Is Seidl's plan optimal for three particles with a Lorentzian repulsion?

On a continuous line, the unit cells from x = 0 to 10 have constant densities ρ = A 0.1, B 0.2, C 0.3, D 0.5, E 0.3, F 0.2, G 0.2, H 0.3, J 0.6, K 0.3. Pairs at distance d repel with w = 49/(d² + 49). V is the least mean repulsion of any plan, a joint distribution of the 3 positions with density ρ.

Bounds on V are rounded outwards (lower ones down, upper ones up), and percentages come from the printed numbers. Numbers after “at least” are rounded down, and those after “within” up, as is the constant κ.

With ∫xρ = 16.8 and ∫x²ρ = 116.60, the mean d² of a pair is at most (116.60 − 282.24/3) ≈ 22.5, which would need a fixed centre of mass. As w is falling and convex in d², V ≥ 2.055.

The running totals of ρ are 0.1, 0.3, 0.6, 1.1, 1.4, 1.6, 1.8, 2.1, 2.7, 3. Seidl's plan puts particles where they reach t, t + 1 and t + 2, for t uniform in (0, 1), moving linearly through
t | positions | repulsion, at the unrounded positions
0 | 0, 3.8, 7.67 | 1.993
0.1 | 1, 4, 8 | 2.099
0.3 | 2, 4.67, 8.33 | 2.208
0.4 | 2.33, 5, 8.5 | 2.236
0.6 | 3, 6, 8.83 | 2.294
0.7 | 3.2, 6.5, 9 | 2.298
0.8 | 3.4, 7, 9.33 | 2.273
1 | 3.8, 7.67, 10 | 2.227
Integrating over t gives V ≤ 2.2186304. The plan would be optimal if w were convex in d, but w is concave below d ≈ 4.04. The tangent at d = 7 stays under w down to 0, and using it on that stretch makes w convex and gives V ≥ 2.1038849. The two differ because neighbours come within 2.34.

A plan on cell centres becomes a continuous one, with the same distances, when all particles slide together across their cells. This one gives V ≤ 2.1901:
probability | cells | d | repulsion, rounded
0.1 | AFJ | 5, 8, 3 | 0.6622 + 0.4336 + 0.8448 = 1.9406
0.1 | BGJ | 5, 7, 2 | 0.6622 + 0.5000 + 0.9245 = 2.0867
0.1 | BHH | 6, 6, 0 | 0.5765 + 0.5765 + 1.0000 = 2.1530
0.1 | CFJ | 3, 6, 3 | 0.8448 + 0.5765 + 0.8448 = 2.2661
0.1 | CGJ | 4, 6, 2 | 0.7538 + 0.5765 + 0.9245 = 2.2548
0.1 | CHJ | 5, 6, 1 | 0.6622 + 0.5765 + 0.9800 = 2.2187
0.1 | DDJ | 0, 5, 5 | 1.0000 + 0.6622 + 0.6622 = 2.3244
0.3 | DEK | 1, 6, 5 | 0.9800 + 0.5765 + 0.6622 = 2.2187

For a lower bound, take any plan and round each coordinate up or down at random, independently and without bias, to a mesh of spacing h. That adds a variance of h²/6 on average, so if w″ ≤ κ the repulsion rises by at most κh²/6 for each pair, or κh²/2 in all. Here w″ peaks at d² = 49, and κ = 0.0103 suffices. Whatever the plan, each cell's weight goes equally to its ends, giving node occupations m. So for any potential u on the nodes, the rounded plan costs at least the mesh bound, Σmu + min(repulsion − Σu), minimized over all their configurations. For h = 1, with an optimal u rounded:
x = 0, 1, 2, 3, 4, 5, 6, 7, 8, 9, 10: m = 0.05, 0.15, 0.25, 0.4, 0.4, 0.25, 0.2, 0.25, 0.45, 0.45, 0.15; u = 0, 0.1521, 0.3142, 0.4817, 0.5841, 0.6204, 0.6316, 0.6014, 0.5357, 0.3855, 0.2174
Rounded down, Σmu is 1.40660 and the minimum is 0.76719, with particles at 3, 5 and 10.

Finer meshes, with upper bounds from sliding plans across cells of side h (the best of which stands for V in gap/V), give
h | nodes | mesh bound | κh²/2, rounded up | V ≥ | V ≤ | gap/V | time
1 | 11 | 2.1737 | 0.0052 | 2.1685 | 2.1901 | 0.99% | 0.02 s
1/2 | 21 | 2.1797 | 0.0013 | 2.1784 | 2.1836 | 0.24% | 0.01 s
1/4 | 41 | 2.18115 | 0.00033 | 2.18082 | 2.18218 | 0.062% | 0.02 s
1/8 | 81 | 2.18156 | 0.00009 | 2.18147 | 2.18181 | 0.016% | 0.1 s
1/16 | 161 | 2.181656 | 0.000021 | 2.181635 | 2.181719 | 0.0039% | 0.4 s
1/32 | 321 | 2.1816821 | 0.0000051 | 2.1816770 | 2.1816976 | 0.00094% | 4 s

In the finest mesh plan, particles can coincide, and the centre of mass has variance 0.075, against 0.86 in Seidl's. A particle's mean distance to its nearest neighbour, by its cell, is (uncertified)
cell | A | B | C | D | E | F | G | H | J | K
Seidl's plan | 3.40 | 2.83 | 2.78 | 3.49 | 2.78 | 2.82 | 2.54 | 2.87 | 3.38 | 2.36
mesh plan | 5.38 | 5.40 | 3.83 | 0.80 | 1.20 | 2.56 | 1.87 | 0.53 | 2.52 | 5.26

The best of these bounds are 2.1816770 ≤ V ≤ 2.1816976, so Seidl's plan is too high by at least 1.6%. Changing the range in w = s/(d² + s), and taking the better of the mesh h = 1/16 and the bounds from Seidl's plan:
s | V ≥ | V ≤ | Seidl's plan | which is
4 | 0.6928 | 0.6929 | 0.6929 | optimal, as the tangent at d = 2 leaves w unchanged at all its distances
16 | 1.53194 | 1.53211 | 1.53615 | too high by at least 0.26%
121 | 2.5664 | 2.5665 | 2.6015 | too high by at least 1.3%
441 | 2.85842 | 2.85845 | 2.87307 | too high by at least 0.51%